Consistent marginals for the spin-1 XY bond-alternating chain with single-ion anisotropy

Each cell n ∈ ℤ has spins aₙ and bₙ of length 1 (ħ = 1), and

H = Σₙ [aˣₙbˣₙ + 0.75 aʸₙbʸₙ − 2 bˣₙaˣₙ₊₁ − 1.5 bʸₙaʸₙ₊₁ − (aᶻₙ)² − (bᶻₙ)²].

Bound the ground-state energy per cell, e, by requiring a cluster's density matrix to look translation invariant.

Gaps and percentages come from the printed, rounded numbers, unless stated otherwise.

On the consecutive sites a₁, b₁, a₂, sharing each term equally among its copies gives

K = aˣ₁bˣ₁ + (3/4) aʸ₁bʸ₁ − 2 bˣ₁aˣ₂ − (3/2) bʸ₁aʸ₂ − (1/2) [(aᶻ₁)² + (aᶻ₂)²] − (bᶻ₁)²,

whose translates add up to H. The sectors of K begin at −4.39273 for even parity of the number of steps down from all spins up and −4.325 for odd. So e ≥ −4.3928 (bounds are verified and rounded outwards). Averaged over translations, the true state has the same reduced density matrix (marginal) on a₁ and a₂, and minimizing ⟨K⟩ under that condition raises the bound to −4.3346. To see what matters, each row below requires one more operator to have the same mean on all its copies in the cluster. Each was picked for its gain and simplicity, from up to 13 tried at that step.

operator | copies' means in the previous optimal density matrix | e ≥ | part of the full gain so far
(aᶻₙ)² | 0.74, 0.59 | −4.3615 | 54%
(aˣₙ)² | 0.972, 0.896 | −4.3346 | 100%

The multipliers of these conditions add terms that cancel between translates. Rounded, they give the certificate

K′ = aˣ₁bˣ₁ + 0.75 aʸ₁bʸ₁ − 2 bˣ₁aˣ₂ − 1.5 bʸ₁aʸ₂ − 0.25 (aᶻ₁)² − 0.75 (aᶻ₂)² − (bᶻ₁)² + 0.5 (aˣ₁)² − 0.5 (aˣ₂)².

The sectors of K′ begin at −4.336402 for even parity and −4.332 for odd. So e ≥ −4.3365. The last row's −4.3346 uses the multipliers before rounding, in a separate certificate.

On a₁…b₂, equal shares give −4.435, and equal marginals on a₁b₁ and a₂b₂ give −4.314.

operator | copies' means in the previous optimal density matrix | e ≥ | part of the full gain so far | lost if only this row is dropped (from unrounded values)
(aᶻₙ)² | 0.81, 0.56 | −4.368 | 55% | 30%
(bᶻₙ)² | 0.56, 0.74 | −4.337 | 81% | 26%
(aˣₙ)² | 0.97, 0.89 | −4.317 | 98% | 17%

Rounded, the multipliers of these conditions give

K″ = 0.5 aˣ₁bˣ₁ + 0.5 aˣ₂bˣ₂ + 0.375 aʸ₁bʸ₁ + 0.375 aʸ₂bʸ₂ − 2 bˣ₁aˣ₂ − 1.5 bʸ₁aʸ₂ − (aᶻ₂)² − 0.75 (bᶻ₁)² − 0.25 (bᶻ₂)² + 0.25 (aˣ₁)² − 0.25 (aˣ₂)².

The sectors of K″ begin at −4.3243 for even parity and −4.323 for odd. So e ≥ −4.325. The last row's −4.317 uses the multipliers before rounding, and the full −4.314 uses all the conditions, in separate certificates.

Matrix-product states of bond dimension χ give e ≤ −4.251 (χ = 2), −4.2635 (χ = 4) and −4.2637 (χ = 8 to 32). The best product state found has −4.0833, so the correlation energy is about 0.1804. The table's three lower bounds impose no condition, equal means for the terms of H, and equal marginals. The gap from the third to −4.2637 is given relative to the correlation energy.

best cluster tried of each length | states | no condition | terms of H | marginals | gap | time
a₁b₁a₂ | 27 | −4.3928 | −4.3615 | −4.3346 | 39% | 0.03 s
a₁…b₂ | 81 | −4.435 | −4.337 | −4.314 | 28% | 0.06 s
a₁…a₃ | 243 | −4.329 | −4.278 | −4.2727 | 5.0% | 0.5 s

Hence −4.2727 ≤ e ≤ −4.2637. The lower bound comes from the marginals on a₁…a₃, by a separate certificate that is not printed. On a₁…a₃, operators outside H close 37% of the gap left at −4.278.

uncertified mean | optimum on 3 spins | on 5 | trial state
aˣₙbˣₙ | −0.829 | −0.835 | −0.859
aʸₙbʸₙ | −0.209 | −0.126 | −0.105
bˣₙaˣₙ₊₁ | 0.871 | 0.897 | 0.912
bʸₙaʸₙ₊₁ | 0.278 | 0.254 | 0.227
(aᶻₙ)² | 0.596 | 0.584 | 0.581
(bᶻₙ)² | 0.592 | 0.584 | 0.581
(aˣₙ)² | 0.920 | 0.922 | 0.933

The optimum has entropy 1.10 bits on a₁b₁a₂ but 1.31 on a₁, a drop that no translation-invariant state can have. On a₁…a₃ the drop is 0.23 bits.

With coefficient g on O = (aᶻₙ)² + (bᶻₙ)², equal marginals within a₁…a₃ and freshly optimized trial states with χ ≤ 16 give:

g | e ≥ | e ≤ | product state | gap | ⟨O⟩ at the optimum | in the trial state
−0.25 | −3.4521 | −3.4431 | −3.2552 | 4.8% | 1.024 | 1.028
−0.5 | −3.7139 | −3.7055 | −3.5208 | 4.5% | 1.070 | 1.072
−1 | −4.2727 | −4.2637 | −4.0833 | 5.0% | 1.167 | 1.162
−1.5 | −4.884 | −4.868 | −4.688 | 8.9% | 1.280 | 1.259
−2 | −5.556 | −5.524 | −5.333 | 17% | 1.409 | 1.370